Adsorbed layer on the triangular lattice, with a hard core, V₂ and V₄

The infinite triangular lattice consists of the integer points (x, y), with metric R² = x² + xy + y². Each site has an occupation n = 0 or 1, and H = Σ V nᵢnⱼ, counting each pair once, with couplings labelled by symmetry class. No two particles may form a pair of class 1. The particles model adatoms on the fcc hollow sites of a (111) face, ignoring any lower symmetry of the substrate.

class | R² | example | pairs per site
1 | 1 | (0,0) to (1,0) | 3
2 | 3 | (0,0) to (1,1) | 3
4 | 7 | (0,0) to (2,1) | 6

Bound the least energy per site E₀ at each coverage θ from 0 to close packing, for (V₂, V₄) = (5, −2) and (3, −2).

With spatial averages θ = ⟨n⟩ and P = ⟨nᵢnⱼ⟩, the energy per site is E = 3V₂P₂ + 6V₄P₄. An inequality that holds in every state of a small cluster can be averaged over all the cluster's symmetry images. That makes it a linear constraint on these moments in any configuration, periodic or not. Below, a, b, c, … are the values on a cluster's sites, in order, and brackets give the classes of their pairs. Coexisting domains of two structures attain the chord between their points (θ, E). Kanamori's method proves a chord to be E₀ by writing E minus the chord as a sum of nonnegative terms.

For (5, −2), E = 15P₂ − 12P₄. A search of periodic cells suggests these structures, with moments (θ, P₂, P₄):
I: the empty lattice; (0, 0, 0); E = 0
II: particles only where 2x − y ≡ 0 mod 7 (7-site √7×√7 cell); (1/7, 0, 1/14); E = −6/7
III: particles only at (0,0), with periods (2,0), (0,2) (4-site 2×2 cell); (1/4, 0, 0); E = 0
IV: particles only where x − y ≡ 0 mod 3 (3-site √3×√3 cell); (1/3, 1/3, 0); E = 5

On the triangle a (0,0), b (2,1), c (1,2) [bc excluded; ab, ac in class 4], the integer N = b+c−a has ⟨N⟩ = θ and ⟨N²⟩ = 3θ − 4P₄, so N(N−1) ≥ 0 gives L₁ = θ − 2P₄ ≥ 0.
Chord I–II is exact, as E + 6θ = 6L₁ + 15P₂ ≥ 0.
On the 8-site cluster a (0,0), b (1,0), c (2,0), d (0,1), e (1,1), f (2,1), g (0,2), k (1,2), add these lines, whose means follow the arrows:
  6a − 2(b + c + d + e + f + g + k) → −8θ
  5(ck + fg) + 2(bf + bg + cd + dk) − 6ae → 12P₂
  −6(af + ak) → −12P₄
  2(bk + cg + df) − 3(ac + ag) → 0, in a further class 3, with R² = 4
Over 28 allowed states the least sum is −2, so L₂ = 1 − 4θ + 6P₂ − 6P₄ ≥ 0.
Chord II–III is exact, as E − (8θ − 2) = 2L₂ + 3P₂ ≥ 0.
On a (0,0), b (1,0), c (2,0), d (0,1), e (1,1), f (2,1) [ab, ad, bc, bd, be, ce, cf, de, ef excluded; cd in 2; af in 4], L₃ = ⟨(1−b)(1−c)(1−d)(1−e)(1−f) + f(1−a)(1−b)(1−d)⟩ = 1 − 4θ + P₂ − P₄ ≥ 0.
Chord III–IV is exact, as E − (60θ − 15) = 15L₃ + 3P₄ ≥ 0.
On (0,0), (1,0), (0,1) [all pairs excluded], only one particle fits, so L₄ = 1 − 3θ ≥ 0.
Also 1/3 − θ = (1/3)L₄, so IV is close-packed.

So at chemical potential μ the ground state has θ = 1/7 for −6 < μ < 8 and θ = 1/4 for 8 < μ < 60. A linear program at fixed θ also bounds E₀, starting from the range that the one-site moment leaves each term alone (Fréchet's inequalities). The table gives its bound at the θ of II, III and IV as larger clusters are admitted, and the worst gap there, relative to |E| = 5 of IV.

θ | 1/7 | 1/4 | 1/3 | gap
each term alone (Fréchet) | −12/7 | −3 | −4 | 180%
plus L on ≤ 3 sites | −6/7 | −3/2 | −2 | 140%
plus L on ≤ 6 sites | −6/7 | 0 | 5 | 0
plus L on ≤ 8 sites | −6/7 | 0 | 5 | 0

For (3, −2), E = 9P₂ − 12P₄. The candidates are:
I: θ = 0, E = 0
II: θ = 1/7, E = −6/7
V: particles only where x − y ≡ 0 mod 4 (4-site cell); (1/4, 1/12, 1/12); E = −1/4
IV: θ = 1/3, E = 3

Chord I–II is exact, as E + 6θ = 6L₁ + 9P₂ ≥ 0.
On a (−1,−1), b (0,0), c (1,0), d (0,1) [bc, bd, cd excluded; ab in 2; ac, ad in 4], N = b+c+d−a has ⟨N⟩ = 2θ and ⟨N²⟩ = 4θ − 2P₂ − 4P₄, so N(N−1) ≥ 0 gives L₅ = θ − P₂ − 2P₄ ≥ 0.
Chord II–V is exact, as E − ((17/3)θ − 5/3) = (5/3)L₂ + L₅ ≥ 0.
Chord V–IV is exact, as E − (39θ − 10) = 10L₃ + L₅ ≥ 0.
So θ = 1/7 for −6 < μ < 17/3 and θ = 1/4 for 17/3 < μ < 39. At θ = 1/3 the linear program's bound, with Fréchet's inequalities always kept, drops from 3 to 2/9 without L₃. No other single L matters there.

The searches whose results were kept took 0.2 s, with candidate clusters and inequalities already listed.